A Landau-level droplet of ten bosons at L = 24 with Gaussian repulsion: bounds from smaller clusters

Ten bosons in the plane are restricted to one Landau level, with orbitals of angular momentum 0, 1, 2, … and total angular momentum L = 24, which leaves 1,204 states. A pair of relative angular momentum m (even) has the energy V_m = (3/4)^m, as for a Gaussian potential in the lowest level. Bound the least interaction energy E.

Bounds are rounded outwards (lower ones down, upper ones up), the certificate's constant down, and the first term of each S(x) up. Gaps come from the printed numbers.

The energy is Σ V_m n_m, where n_m ≥ 0 is the mean number of pairs with that m, so conditions on the n_m bound it from below. The m of the 45 pairs sum to 10/2 times the part of L that isn't in the centre of mass, so Σ m n_m ≤ 10·24/2 = 120, a mean m ≤ 8/3. The optimum, on the convex hull of V_m, is n₂ = 30 and n₄ = 15, with V₂ = 9/16 and V₄ = 81/256, so E ≥ 30·(9/16) + 15·(81/256) → 21.62.

The guiding-centre structure factor at wave number √x is a mean square. Averaged over directions, that says S(x) = 5 exp(x/2) + Σ n_m L_m(x) ≥ 0, with Laguerre's L_m. With the first term rounded up, that optimum has S(1.2) ≈ 9.12 + 30·(−0.680) + 15·(−0.546) ≈ −19.5. Imposing it at 19 points up to x = 5 gives 23.86, at n₀ ≈ 11.73, n₂ ≈ 6.55 and n₄ ≈ 26.73 (rounded afterwards). The rounded certificate is V_m ≥ 0.8592 − 0.114 m + 0.139 L_m(1) for m = 0, 2, …, 24, so E ≥ 45·0.8592 − 0.114·120 − 0.139·8.25 ≥ 23.83. The unrounded certificate, which isn't printed, proves the stronger 23.86.

Clusters give another bound. Let e_k(M) be the least energy of k particles with angular momentum M. Any k of the ten have the same energy per pair as the whole, and a mean internal M ≤ 24(k − 1)/9, so the lower convex hull of e_k over all M ≤ 24 bounds that energy. Only M near the mean are listed, but the hull also takes in the others, bounded by diagonalization or by the hull for k − 1.
k = 3, mean M ≤ 16/3: for M = 1 to 10, e₃ ≥ 3, 2.3437, 2.0156, 1.9028, 1.6823, 1.3439, 1.3439, 1.166, 0.9005, 0.9005. The one internal state at M = 3 has (3 V₀ + 9 V₂)/4. The hull rests on M = 3 and 6, so E ≥ (45/3)·[(2/9)·2.0156 + (7/9)·1.3439] ≥ 22.39.
k = 4, mean M ≤ 8: for M = 3 to 13, e₄ ≥ 4.6874, 4.2499, 4.1953, 3.6659, 3.4028, 3.0797, 2.9514, 2.7458, 2.5475, 2.2417, 2.2417. The hull rests on M = 8, so E ≥ (45/6)·3.0797 ≥ 23.09.
k = 5, mean M ≤ 32/3: for M = 6 to 15, e₅ ≥ 6.9985, 6.6182, 6.1297, 5.844, 5.4382, 5.2752, 4.9443, 4.6724, 4.4772, 4.1631. The hull rests on M = 10 and 13, so E ≥ (45/10)·[(7/9)·5.4382 + (2/9)·4.6724] ≥ 23.70.
k = 6, mean M ≤ 40/3: for M = 9 to 18, e₆ ≥ 9.7292, 9.275, 8.9368, 8.4221, 8.3215, 7.8809, 7.4723, 7.1882, 6.9785, 6.5948. The hull rests on M = 12 and 15, so E ≥ (45/15)·[(5/9)·8.4221 + (4/9)·7.4723] ≥ 23.99.
k = 7, mean M ≤ 16: for M = 11 to 21, e₇ ≥ 13.6018, 13.0345, 12.634, 12.0487, 11.805, 11.4346, 10.9917, 10.5716, 10.2639, 10.0182, 9.5514. The hull rests on M = 14 and 18, so E ≥ (45/21)·[(1/2)·12.0487 + (1/2)·10.5716] ≥ 24.23.
k = 8, mean M ≤ 56/3: for M = 14 to 23, e₈ ≥ 17.4247, 16.9799, 16.3077, 16.0807, 15.5745, 15.0806, 14.6643, 14.225, 13.859, 13.5805. The hull rests on M = 16 and 21, so E ≥ (45/28)·[(7/15)·16.3077 + (8/15)·14.225] ≥ 24.42.

From above, the best single configuration, in the orbitals 0² 3⁸ (exponents are occupations), has n₀, n₂, …, n₁₄ ≈ 13.75, 17.25, 5.25, 8.75, 0, 0, 0, 0 and, from all its unrounded n_m, E ≤ 26.68. Diagonalization gives 11.31, 14.56, 13.55, 4.08, 1.43, 0.08, 0.001, 5×10⁻⁶ and E ≤ 24.66.
bound | largest matrix | E ≥ | gap/24.66 | time
pairs | 1 | 21.62 | 12% | –
pairs and S(x) | 1 | 23.86 | 3.2% | 5 ms
k = 3 | 14 | 22.39 | 9.2% | 10 ms
k = 4 | 39 | 23.09 | 6.4% | 10 ms
k = 5 | 333 | 23.70 | 3.9% | 0.1 s
k = 6 | 235 | 23.99 | 2.7% | 40 ms
k = 7 | 733 | 24.23 | 1.7% | 0.4 s
k = 8 | 919 | 24.42 | 0.97% | 0.5 s

For L = 21 to 26, the best of these methods, rerun at each L, put E in [25.98, 26.47], [25.46, 25.90], [24.94, 25.21], [24.42, 24.66], [23.90, 24.18], [23.38, 23.69]. So it falls strictly on reaching L = 22, 23, 24, 25 and 26, where the lowest state can't be a centre-of-mass excitation.